Spin conditions in density-matrix bounds: HCCCO with C1–C2 at 1.9 Å, (7e, 8o)

The model geometry is linear, with these bond lengths in Å: C1–O 1.17; C1–C2 1.31; C2–C3 1.25; C3–H 1.07. From there C1–C2 is set to 1.9 Å, the pieces moving rigidly. H is the Coulomb Hamiltonian of 7 electrons in the 8 natural orbitals of a ²B₂ CASSCF/cc-pVDZ solution, with 10 inner orbitals (8 a₁, 1 b₁, 1 b₂) kept full. This finite model is defined by its integrals in double precision, and its lower bounds say nothing about the continuum.

Orbitals (C2v labels; main atomic weights; outer means beyond the valence shells):
1 (b₂): π(C2–C3); C2 2p 51%, C3 2p 48%
2 (b₁): π(C2–C3); C2 2p 53%, C3 2p 46%
3 (a₁): σ(C1–C2); C1 2p 28%, C2 2p 27%, C1 2s 26%
4 (b₂): π*(C1–O); C1 2p 69%, O 2p 20%
5 (a₁): σ*(C1–C2); C1 2s 29%, C2 2p 28%, C2 2s 25%
6 (b₂): π*(C2–C3); C2 2p 48%, C3 2p 45%
7 (b₁): π*(C2–C3); C3 2p 53%, C2 2p 46%
8 (b₁): outer π

The determinant Φ with occupations |22210000⟩ and unpaired spins up lies at −188.7626 hartree. E is H's lowest doublet eigenvalue, in millihartree (mEh) from there, and −E will be called the correlation energy. How much does each way of imposing the spin tighten the lower bound, and can the bounds order the doublet and the quartet of this H?

Energy bounds are rounded outwards (lower ones down, upper ones up). The gaps and percentages that follow come from the printed numbers.

⟨H⟩ is linear in the one- and two-electron density matrices (the moments), so its minimum under conditions that every state obeys is a lower bound, here certified in interval arithmetic. The minimizing moments are called the optimum. With annihilators a, occupations n = a†a and their total N, ⟨B†B⟩ ≥ 0 for any linear combination B of monomials aa (D), a†a† (Q) or a†a (G). For aaa (T1) or a†aa (T2), the three-electron terms cancel in ⟨B†B + BB†⟩ ≥ 0. T2′ is ⟨B†B + CC†⟩ ≥ 0, where C is of type a†aa and B adds single annihilators to it.

Full CI (602 ²B₂ functions) gives a state Ψ with the leading weights |22210000⟩ 0.870, |22012000⟩ 0.024, |11210110⟩ 0.020, |20210020⟩ 0.019, |02210200⟩ 0.015, |22111000⟩ 0.015 and occupations 1.922, 1.919, 1.913, 0.997, 0.089, 0.078, 0.076, 0.006. Another doublet lies only about 20 mEh higher, so an optimum may resemble a mixture of states more than Ψ. Ψ proves E ≤ −131.778 and is numerically exact, so a lower bound's gap to that is its own slack. The lowest quartet (⁴A₁, led by |12211000⟩ 0.680, |12201100⟩ 0.153) is at most 51.984 and the lowest sextet (⁶A₁, led by |11211010⟩ 0.620, |11201110⟩ 0.288) is at most 263.0.

With only ⟨X(N − 7)⟩ = 0, for X = 1 or a†a, every spin is admitted. ⟨X(S_z − 1/2)⟩ = 0 admits every S ≥ 1/2. ⟨S²⟩ = 3/4 can also be put on spin-averaged moments. One can also fix ⟨S²⟩ together with any S_z of the doublet. In the top component, S_z = 1/2, which is Ψ's and has 4 ↑ and 3 ↓ electrons, ⟨S₋S₊⟩ = 3/4 − 1/2×3/2 = 0, so ⟨XS₊⟩ = 0 as well.

Lower bounds on E, with gaps over the correlation energy (– was not run):
imposed | moments | DQG | DQG+T1 | DQG+T1+T2′ | seconds | ⟨S²⟩ at DQG
no spin | 337 | −164.5 (25%) | −148.23 (12%) | −134.32 (1.9%) | 0.09/0.2/1.7 | 0.55
S², averaged | 337 | −163.3 (24%) | −146.88 (11%) | −134.30 (1.9%) | 0.08/0.2/1.4 | 0.75
S_z = 1/2 alone | 840 | −152.7 (16%) | −141.14 (7.1%) | – | 0.4/0.8 | 0.78
S², S_z = 1/2, S₊ | 840 | −151.9 (15%) | −140.92 (6.9%) | −133.318 (1.2%) | 0.5/1.0/6.6 | 0.75

The top component closes 36% of the averaged DQG gap.

With S_z = 1/2 alone, the DQG optimum breaks ⟨XS₊⟩ = 0 for X = a†₄↓a₄↑.
term of XS₊ | Ψ | that optimum
a†₁↑a†₄↓a₄↑a₁↓ | −0.002 | −0.004
a†₂↑a†₄↓a₄↑a₂↓ | −0.001 | −0.001
a†₃↑a†₄↓a₄↑a₃↓ | −0.005 | −0.005
n₄↓ − n₄↑n₄↓ | 0.015 | 0.032
a†₄↓a†₅↑a₅↓a₄↑ | −0.005 | 0.002
a†₄↓a†₆↑a₆↓a₄↑ | −0.002 | −0.004
a†₄↓a†₇↑a₇↓a₄↑ | 0.000 | 0.002
a†₄↓a†₈↑a₈↓a₄↑ | 0.000 | 0.000
sum | 0.000 | 0.022

Even in the top component, the DQG optimum violates T1, for example on orbitals 3 [σ(C1–C2)], 4 [π*(C1–O)], 5 [σ*(C1–C2)] and 6 [π*(C2–C3)]. Take B₁ = a₅↑a₄↓a₃↓ and B₂ = a₆↑a₅↓a₃↓ (braces are anticommutators).
rounded mean of | Ψ | DQG
{B₁†, B₁} = n₃↓n₄↓n₅↑ + (1−n₃↓)(1−n₄↓)(1−n₅↑) = 1 − n₃↓ − n₄↓ − n₅↑ + n₃↓n₄↓ + n₃↓n₅↑ + n₄↓n₅↑ | 0.009 | 0.005
{B₂†, B₂} = n₃↓n₅↓n₆↑ + (1−n₃↓)(1−n₅↓)(1−n₆↑) | 0.015 | 0.001
{B₁†, B₂} = [n₃↓ + (1−n₃↓)]a†₄↓a†₅↑a₆↑a₅↓ = a†₄↓a†₅↑a₆↑a₅↓ | 0.005 | 0.012
In the last column the cross term's size exceeds the Cauchy–Schwarz limit √(0.005×0.001) = 0.002. For B = B₁ − B₂, ⟨B†B + BB†⟩ = 0.005 + 0.001 − 2×0.012 = −0.018, against 0.014 in Ψ. Alone, this 2×2 block gives E ≥ −151.55, closing 1.7% of the gap.

There too, the DQG optimum violates T2, for example on orbitals 3 [σ(C1–C2)], 4 [π*(C1–O)] and 5 [σ*(C1–C2)]. Take B₁ = a†₄↑a₄↓a₃↓ and B₂ = a†₃↑a₅↓a₃↓.
rounded mean of | Ψ | DQG
{B₁†, B₁} = n₃↓(1−n₄↑)n₄↓ + (1−n₃↓)n₄↑(1−n₄↓) = n₄↑ − n₃↓n₄↑ + n₃↓n₄↓ − n₄↑n₄↓ | 0.040 | 0.027
{B₂†, B₂} = (1−n₃↑)n₃↓n₅↓ + n₃↑(1−n₃↓)(1−n₅↓) | 0.016 | 0.002
{B₁†, B₂} = −[n₃↓ + (1−n₃↓)]a†₃↑a†₄↓a₅↓a₄↑ = −a†₃↑a†₄↓a₅↓a₄↑ | 0.019 | 0.021
In the last column the cross term's size exceeds the Cauchy–Schwarz limit √(0.027×0.002) = 0.007. For B = B₁ − B₂, ⟨B†B + BB†⟩ = 0.027 + 0.002 − 2×0.021 = −0.013, against 0.018 in Ψ. Alone, this 2×2 block gives E ≥ −151.33, closing 2.8% of the gap.

With averaged moments, the DQG optimum violates T1, for example on orbitals 3 [σ(C1–C2)] and 5 [σ*(C1–C2)]. For B = a₅↓a₅↑a₃↑, {B†, B} = n₃↑n₅↑n₅↓ + (1−n₃↑)(1−n₅↑)(1−n₅↓) = 1 − n₃↑ − n₅↑ − n₅↓ + n₃↑n₅↑ + n₃↑n₅↓ + n₅↑n₅↓ has the mean 0.002 in the averaged Ψ, but −0.016 in that optimum.

The quartet is bounded with averaged moments and ⟨S²⟩ = 15/4. With the top component's bounds and the two trial energies, that encloses its height above the doublet.
conditions | quartet ≥ | at least | at most
DQG | −55.1 | −55.1 − (−131.778) = 76.678 | 51.984 − (−151.9) = 203.884
DQG+T1 | −17.4 | −17.4 − (−131.778) = 114.378 | 51.984 − (−140.92) = 192.904
DQG+T1+T2′ | −9.8 | −9.8 − (−131.778) = 121.978 | 51.984 − (−133.318) = 185.302
DQG proves that the doublet is the lower of the two in these orbitals, and the last rung pins the splitting to a width of 63.324, or 34% of the trial energies' difference.